Thermal magnetization of the spin-½ Ising antiferromagnet in a tilted field on the triangular tube at T = 3

The infinite triangular tube has sites A, B and C in each cell (x). The bonds are A–A(1), A–B, A–C, B–B(1), B–C, C–C(1) and their translates, where a bare letter means cell 0. Each site has Pauli matrices X, Y, Z, and H is the sum of ZᵢZⱼ over bonds and −Xᵢ − Zᵢ over sites. Bound ⟨Z₁⟩, where spin 1 is on A, in any equilibrium state at temperature T = 3 that has all of H's symmetries.

Bounds are rounded outwards (lower ones down, upper ones up), unless marked "about". Gaps come from the printed numbers.

In equilibrium no local operator a can lower the free energy, which gives the energy–entropy balance ⟨a†[H,a]⟩/T ≥ ⟨a†a⟩ ln(⟨a†a⟩/⟨aa†⟩). The right side is convex, and so at least its tangent (1 + t)⟨a†a⟩ − c⟨aa†⟩ whenever c ≥ eᵗ.

Number the nearby sites 2 = A(1), 3 = A(−1), 4 = B, 5 = C, 6 = A(2), 7 = B(1), 8 = C(1). Then [H, X₁] = 2iY₁Z₂ + 2iY₁Z₃ + 2iY₁Z₄ + 2iY₁Z₅ − 2iY₁ and [H, Z₁] = 2iY₁, and so on. Symmetry, with complex conjugation, reduces the averages needed below to m₁ = ⟨Z₁⟩, m₂ = ⟨X₁⟩, m₃ = ⟨X₁Z₂⟩, m₄ = ⟨Z₁Z₂⟩, m₅ = ⟨Z₁Z₄⟩, m₆ = ⟨X₁Z₄⟩, m₇ = ⟨Z₁Z₂Z₃⟩, m₈ = ⟨Z₁Z₂Z₄⟩, m₉ = ⟨Z₂Z₃⟩ and m₁₀ = ⟨Z₂Z₄⟩. Each inequality is scaled to whole numbers.

For a lower bound:
a = X₂ + iY₂ − Z₂ has ⟨a†a⟩ = 3 − 2m₁ − 2m₂, ⟨aa†⟩ = 3 + 2m₁ + 2m₂ and ⟨a†[H,a]⟩ = −8 + 22m₁ + 6m₂ − 4m₃ − 8m₄ − 8m₅ − 4m₆, and with t = −1/4, c = 11/14 gives −215 + 874m₁ + 426m₂ − 112m₃ − 224m₄ − 224m₅ − 112m₆ ≥ 0.
a = X₂ + iY₂ + Z₂ has ⟨a†a⟩ = 3 − 2m₁ + 2m₂, ⟨aa†⟩ = 3 + 2m₁ − 2m₂ and ⟨a†[H,a]⟩ = 18m₁ + 2m₂ + 4m₃ − 8m₄ − 8m₅ + 4m₆, and with t = 1/2, c = 5/3 gives 3 + 74m₁ − 34m₂ + 8m₃ − 16m₄ − 16m₅ + 8m₆ ≥ 0.
a = X₁X₂ + iX₁Y₂ + iY₁X₂ − Y₁Y₂ has ⟨a†a⟩ = 4 − 8m₁ + 4m₄, ⟨aa†⟩ = 4 + 8m₁ + 4m₄ and ⟨a†[H,a]⟩ = −16 + 80m₁ + 8m₂ − 8m₃ − 32m₄ − 32m₅ + 16m₇ + 32m₈ − 16m₉ − 32m₁₀, and with t = 1/2, c = 5/3 gives −7 + 78m₁ + 4m₂ − 4m₃ − 15m₄ − 16m₅ + 8m₇ + 16m₈ − 8m₉ − 16m₁₀ ≥ 0.
a = X₂ + iY₂ + Z₁X₂ + iZ₁Y₂ has ⟨a†a⟩ = 4 − 4m₄, ⟨aa†⟩ = 4 + 8m₁ + 4m₄ and ⟨a†[H,a]⟩ = 24m₁ + 8m₂ − 8m₄ − 16m₅ − 8m₇ − 16m₈ + 8m₉ + 16m₁₀, and with t = 1, c = 11/4 gives 9 + 90m₁ + 8m₂ + 49m₄ − 16m₅ − 8m₇ − 16m₈ + 8m₉ + 16m₁₀ ≥ 0.
The positive operator (1 + Z₄)(1 + Z₁) gives 1 + 2m₁ + m₅ ≥ 0.
Added with weights 1, 16, 13, 13, 860, these make 719 + 5962m₁ + 38m₂ − 36m₃ − 38m₄ − 36m₅ + 16m₆ ≥ 0. As no m exceeds 1 in size, m₁ ≥ −883/5962, about −0.148.

For an upper bound:
a = X₂ − iY₂ has ⟨a†a⟩ = 2 + 2m₁, ⟨aa†⟩ = 2 − 2m₁ and ⟨a†[H,a]⟩ = 4 − 12m₁ + 2m₂ − 8m₄ − 8m₅, and with t = 1/2, c = 5/3 gives 5 − 31m₁ + 2m₂ − 8m₄ − 8m₅ ≥ 0.
The positive operator (1 − Z₃)(1 − Z₁) gives 1 − 2m₁ + m₄ ≥ 0.
The positive operator (1 − Z₄)(1 − Z₁) gives 1 − 2m₁ + m₅ ≥ 0.
Added with weights 1, 8, 8, these make 21 − 63m₁ + 2m₂ ≥ 0. As no m exceeds 1 in size, m₁ ≤ 23/63, about 0.365.

Imposing this for every a on k connected sites, at 12 equally spaced t up to ±2.2, with stationarity and positive density matrices on k + 1 sites, is a semidefinite program. Gaps are relative to a 14-site cluster's uncertified 0.13.
k | shapes of k sites | unknown averages | m₁ ≥ | m₁ ≤ | gap | time
1 | 1 | 10 | −0.160 | 0.319 | 368% | 0.07 s
2 | 2 | 48 | 0.004 | 0.206 | 155% | 0.3 s
3 | 3 | 307 | 0.047 | 0.185 | 106% | 12 s

At k = 3, the range is [−0.980, 0.933] without the balance inequalities, [−0.008, 0.266] with only the negative t, [0.033, 0.194] with only the positive t, and [0.039, 0.190] with four t up to ±1.8. Leaving out stationarity gives [0.031, 0.204]. At other temperatures, with the t spaced to suit, it is [0.050, 0.072] at T = 12, [0.061, 0.123] at T = 6, [0.018, 0.232] at T = 3/2 and [0.033, 0.241] at T = 3/4.